Two unequal rooms joined by three doors

The hard box 0 < x < 17, 0 < y < 11 has a thin hard wall at x = 13, open for 0 < y < 2, 3 < y < 5 and 6 < y < 8. Bound the lowest levels of the continuum −∇².

Bounds, including those on the lowest level's shift, are rounded outwards (lower ones down, upper ones up). Gaps, percentages and the shift come from the printed numbers.

Without the wall, the first levels are 410π²/34969 = 0.1157 and 773π²/34969 = 0.2182. With the doors shut, the first is 290π²/20449 = 0.139967. At energy E, the mode sin qy with q = mπ/11 has κ = √(q² − E), and with unit value at the wall and zero at both ends, its slope drops there by D = κ(coth 13κ + coth 4κ).

Weinstein's method lowers the levels by relaxing ψ = 0 on the wall to the single condition ∫gψ dy = 0. Take g = 6 on (2, 2.25), 4 on (2.25, 2.75), 10 on (2.75, 3), 12 on (5, 5.25), 6 on (5.25, 5.75), 12 on (5.75, 6), 11 on (8, 8.25) and 2 on (8.25, 11), so that G = ∫g sin qy dy = [6 cos(2q) − 2 cos(9q/4) + 6 cos(11q/4) − 10 cos(3q) + 12 cos(5q) − 6 cos(21q/4) + 6 cos(23q/4) − 12 cos(6q) + 11 cos(8q) − 9 cos(33q/4) − 2 cos(11q)]/q. At E = 0.137:

m | κ | D | G | G²/D ≤
1 | 0.2354422i | −2.7346 | 17.0184 | −105.9
2 | 0.43505 | 0.8978 | −0.373 | 0.2
3 | 0.7727 | 1.549 | 1.734 | 2.0
4 | 1.081 | 2.162 | −1.931 | 1.8
5 | 1.379 | 2.758 | 5.517 | 11.1
6 | 1.673 | 3.346 | −3.402 | 3.5
7 | 1.9646 | 3.929 | −12.748 | 41.4
8 | 2.2546 | 4.509 | −2.558 | 1.5
9 | 2.5436 | 5.087 | 10.190 | 20.5
10 | 2.832 | 5.664 | 0.145 | 0.1

The later terms add at most 18.8, for a total of at most −5. A negative total means that the constraint removes the one level below E, so λ₁ ≥ 0.137. From above, let ψ solve −∇²ψ = Eψ in each room. Across the doors it is piecewise linear, with 0 at the ends and 2 at 1, 2 at 1.5, 5 at 3.5, 6 at 4, 6 at 4.5, 6 at 6.5, 6 at 7 and 5 at 7.5. Its transform is F = [2 sin(q) + 4 sin(3q/2) − 4 sin(2q) − 10 sin(3q) + 8 sin(7q/2) + 2 sin(4q) + 12 sin(9q/2) − 12 sin(5q) − 12 sin(6q) + 12 sin(13q/2) + 2 sin(7q) + 8 sin(15q/2) − 10 sin(8q)]/q². At E = 0.138:

m | κ | D | F | F²D ≤
1 | 0.237556i | −4.278 | 16.162 | −1117
2 | 0.4339 | 0.8956 | 1.428 | 2
3 | 0.7721 | 1.547 | −2.940 | 14
4 | 1.0803 | 2.161 | 2.111 | 10
5 | 1.379 | 2.758 | −4.819 | 65
6 | 1.673 | 3.346 | 1.794 | 11
7 | 1.9644 | 3.929 | 12.117 | 577
8 | 2.2544 | 4.509 | 0.832 | 4
9 | 2.5434 | 5.087 | −6.209 | 197
10 | 2.8317 | 5.663 | −0.112 | 1

The later terms add at most 126, for a total of at most −110. This has the sign of ∫|∇ψ|² − Eψ², so λ₁ ≤ 0.138. With several functions of each kind the sums become matrices, whose negative eigenvalues count the levels. The first row below starts afresh, with a constant g on each piece of wall and a single hat function in each door, and later rows subdivide these, most finely near the wall's tips.

functions g, ψ | λ₁ | λ₂ | λ₃ | λ₄ | λ₁'s gap/shift | time
3, 3 | 0.1365 to 0.1383 | 0.2994 to 0.3075 | 0.3813 to 0.3833 | 0.531 to 0.554 | 70% | 0.2 s
12, 13 | 0.13723 to 0.13759 | 0.3028 to 0.3046 | 0.3823 to 0.3827 | 0.5471 to 0.5503 | 14% | 0.2 s
24, 24 | 0.137357 to 0.137450 | 0.3034 to 0.3040 | 0.3824 to 0.3826 | 0.5485 to 0.5494 | 3.6% | 0.3 s
52, 51 | 0.1373977 to 0.1374062 | 0.3036 to 0.3037 | 0.3825 to 0.3826 | 0.5489 to 0.5491 | 0.33% | 0.8 s

The shift of λ₁ from the shut room is 0.002560 to 0.002570, and the table divides by the first. That is 11% of what removing the wall would give, with 55% of it open.